Grand potential of free fermions on the bilayer triangular lattice with two types of bond at T = 1/2

The infinite bilayer triangular lattice has sites A and B in each cell (r₁,r₂). With a bare letter meaning cell 0, the bonds of type 1 are the translates of A–A(1,0), A–A(0,1), A–A(1,−1), B–B(1,0), B–B(0,1) and B–B(1,−1); those of type 2 are the translates of A–B. Spinless fermions hop with the one-particle matrix h, whose elements are −2 on type 1 and −1 on type 2, with site energies 2 on A and 0 on B measured from the chemical potential. With Boltzmann's constant 1, bound W = 1/2 − T ln 2 − Ω, where Ω is the grand potential per site.

Bounds are rounded outwards (lower ones down, upper ones up), and the gaps between them come from the printed numbers.

Over h's eigenvalues ε, Ω = ⟨ε⟩/2 − T⟨ln 2cosh(ε/2T)⟩. So W is the mean of g(x) = (1/2) ln cosh(√x) over the spectrum of x = h². As a sum of T ln(1 + x/ν²) over Matsubara frequencies ν, g has derivatives of alternating sign. The absolute entries of h map the site weights (2, 1) to (29, 14), at most 29/2 times as much, so x ≤ 841/4.

Summing the squares in a row of hᵏ gives the diagonal of h²ᵏ.
At A, h²: 7×2² + 1² = 29; h⁴: 29² + 6×8² + 12×4² + 2² = 1421; h⁶: 6×102² + 77² + 60² + 24×24² + 12×12² + 6×8² = 87889; h⁸: 1421² + 6×624² + 6×424² + 6×280² + 12×144² + 6×128² + 24×96² + 84² + 24×64² + 6×32² + 6×16² = 6585913.
At B, h²: 6×2² + 1² = 25; h⁴: 25² + 12×8² + 12×4² + 2² = 1589; h⁶: 6×126² + 94² + 77² + 12×48² + 18×24² + 12×12² + 6×8² = 150149; h⁸: 1589² + 6×992² + 6×816² + 6×568² + 6×424² + 12×256² + 6×192² + 6×144² + 24×96² + 84² + 12×64² + 6×32² + 6×16² = 16855945.

For k = 0, 1, …, the moments mₖ = ⟨xᵏ⟩ begin 1, 27, 1505, 119019, 11720929, 1323717147, 162492217601, 20990590491051. The means of (841/4 − x)xᵏ begin 733/4, 16687/4, 789629/4, 53211263/4, 4562432701/4, 463277250223/4.

A Gauss, Radau or Lobatto rule replaces the spectrum by a few weighted nodes with the same moments up to order K, fixing none, one or both ends of x's range as nodes. The others are the roots of a polynomial that is orthogonal under the weight which vanishes at those ends. The rule integrates a Hermite interpolant of g, whose remainder has one sign, so rules with a node at 0 give lower bounds and the others upper bounds.
K = 1: Lobatto gives (733/841) g(0) + (108/841) g(841/4), so W ≥ 0.886.
   Gauss gives g(27), so W ≤ 2.252.
K = 2: Radau gives (776/1505) g(0) + (729/1505) g(1505/27), so W ≥ 1.640.
   Radau gives 0.97741 g(22.765) + 0.022587 g(841/4) ≈ 1.993 + 0.156, so W ≤ 2.149.
K = 3: Lobatto gives 0.4523 g(0) + 0.5411 g(47.32) + 0.006637 g(841/4) ≈ 0 + 1.6736 + 0.0458, so W ≥ 1.719.
   Gauss, from the roots of 97x² − 9798x + 118561, gives 0.82244 g(14.057) + 0.17756 g(86.954) ≈ 1.2570 + 0.7663, so W ≤ 2.024.
K = 4: Radau, from the roots of 118561x² − 17167686x + 434309473, gives 0.3436 g(0) + 0.5865 g(32.67) + 0.06991 g(112.1) ≈ 0 + 1.4729 + 0.3459, so W ≥ 1.818.
   Radau, from the roots of x² − 85.99x + 880.4, gives 0.76219 g(11.88) + 0.23546 g(74.11) + 0.0023548 g(841/4) ≈ 1.050 + 0.932 + 0.016, so W ≤ 1.998.
K = 5: Lobatto, from the roots of x² − 129.02x + 2916.5, gives 0.3157 g(0) + 0.5864 g(29.22) + 0.09704 g(99.80) + 0.0008534 g(841/4) ≈ 0 + 1.3817 + 0.4511 + 0.0059, so W ≥ 1.838.
   Gauss, from the roots of 48573x³ − 9007133x² + 377299479x − 2412460655, gives 0.61093 g(7.7775) + 0.35324 g(50.040) + 0.03583 g(127.6) ≈ 0.6413 + 1.1270 + 0.1900, so W ≤ 1.959.

Gaps are relative to the last row's midpoint, W ≈ 1.91, and some odd K are skipped.
K | W ≥ | W ≤ | gap/W
6 | 1.876 | 1.951 | 3.9%
7 | 1.883 | 1.936 | 2.8%
8 | 1.896 | 1.932 | 1.9%
10 | 1.904 | 1.923 | 0.99%
12 | 1.9087 | 1.9179 | 0.48%
14 | 1.9107 | 1.9156 | 0.26%
16 | 1.9117 | 1.9144 | 0.14%
18 | 1.9123 | 1.9138 | 0.079%
20 | 1.91264 | 1.91341 | 0.040%
These rules and 20 exact moments took 0.2 s. The high-temperature series begins 27/4 − 1505/24 + 39673/30 − 199255793/5040 ≈ −38268, with growing terms. At K = 8, knowing only x ≤ 841/2 gives W ≤ 1.934, and having no ceiling W ≤ 1.936, which multiply the gap by 1.1 and 1.1.

The derivatives of ½√x tanh(√x/2T) and of √x alternate too. At K = 20, the first gives the energy −1.7207 ≤ ⟨H − μN⟩ ≤ −1.7164 per site, hence for the entropy s = (⟨H − μN⟩ − Ω)/T, 0.077 ≤ s ≤ 0.088. The second gives −1.747 ≤ Ω ≤ −1.726 at T = 0.